Dicke model of 50 qubits

N = 50 qubits with Pauli matrices X, Y, Z couple to an untruncated mode through q = a + a† and y = ΣXᵢ/√N. In units of a's quantum,
H = a†a + 0.75ΣZᵢ + 0.3qy.
Enclose the ground energy E over all spin sectors, and ⟨q²⟩.

Bounds and percentage ranges are rounded outwards (lower ends down, upper ends up). Gaps and percentage errors come from the printed numbers.

With |A|² = A†A, a†a = |a − a†|²/4 + q²/4 − 1/2, so the commuting coordinates x = (q, y) have the potential xᵀKx/4, with K = [1, 0.6; 0.6, 0]. The qubits' splitting is Δ = 1.5. If their total spin were an oscillator (Holstein–Primakoff), the squared frequencies would be the eigenvalues of diag(1, 1.5)(K + diag(0, 1.5)), so z² − 3.25z + 1.71 = 0 and z ≈ 0.660, 2.59. The unrounded roots estimate E as (Σ√z − 2.5)/2 − 37.5 ≈ −37.539077. A product state with ⟨X⟩ = 0, and each mode in its best Gaussian state, gives E ≤ −37.500000. Ritz's method on 3321 permutation-symmetric states about it gives E ≤ −37.539022, a gain of C ≈ 0.0390.

From below, subtract |A|²/4 for one operator A on each mode and each qubit, as if the ground state were a Gaussian in x.
For a: A = (a − a†) + 0.952q + 0.247y. Its commutator leaves (0.952 − 1)/2 = −0.024.
For a qubit: A = −icY + 1.226(X − y/√50) + (0.303q + 1.2y)/√50. Its own X has the weight 1.226 + (1.2 − 1.226)/50 = 1.22548, so c = 1.5/1.22548 ≈ 1.22401018 makes the commutator supply 0.75Z. In the sum over the group, Σ(X − y/√N)² = N − y² and its cross terms cancel, so the group costs 50(c² + 1.226²)/4 ≤ 37.515962.
Let W's rows be the linear forms in x that end each A. What is left of K is
K + diag(0, 1.226²) − WᵀW = [0.001887, 0.001256; 0.001256, 0.002067].
That is positive semidefinite, with the nonzero pivots 0.0019, 0.0012, so E ≥ −0.024 − 37.515962 = −37.539962.

With more digits, and with parts of W left out:
restriction | lower bound | gap/C | time
no x in the mode's A (adiabatic) | −38.001 | 12 | 10 ms
W diagonal | −37.851 | 8.0 | 10 ms
no q in the qubits' A | −37.597 | 1.5 | 10 ms
no y in the mode's A | −37.565 | 0.67 | 10 ms
no restriction | −37.539042 | 5.1e-4 | 10 ms
The oscillator estimate is too low by 0.089% to 0.15% of C.

Re-optimized squares give H + 0.002q² ≥ −37.536802 and H − 0.002q² ≥ −37.541295. Subtracting E ≤ −37.539022 and dividing shows 1.11 ≤ ⟨q²⟩ ≤ 1.1365 in the ground state, where a's vacuum has 1.

With one thing changed, and C taken afresh in each row:
change | product state's energy (⟨X⟩ = 0) | oscillator estimate | E | gap/C
mode–qubit couplings × 0.25 | −37.5000000 | −37.5022605 | [−37.5022612, −37.5022603] | 4.0e-4
× 0.5 | −37.5000000 | −37.5091729 | [−37.5091720, −37.5091702] | 2.0e-4
× 0.75 | −37.5000000 | −37.5211630 | [−37.5211539, −37.5211484] | 2.6e-4
× 1.5 | −37.50000 | −37.60058 | [−37.60027, −37.60004] | 0.0023
× 2 | −37.5000 | −37.7689 | [−37.7586, −37.7511] | 0.030
each N × 4 | −150.0000000 | −150.0390769 | [−150.0390685, −150.0390631] | 1.4e-4
each N × 20 | −750.000000 | −750.039077 | [−750.039085, −750.039074] | 2.8e-4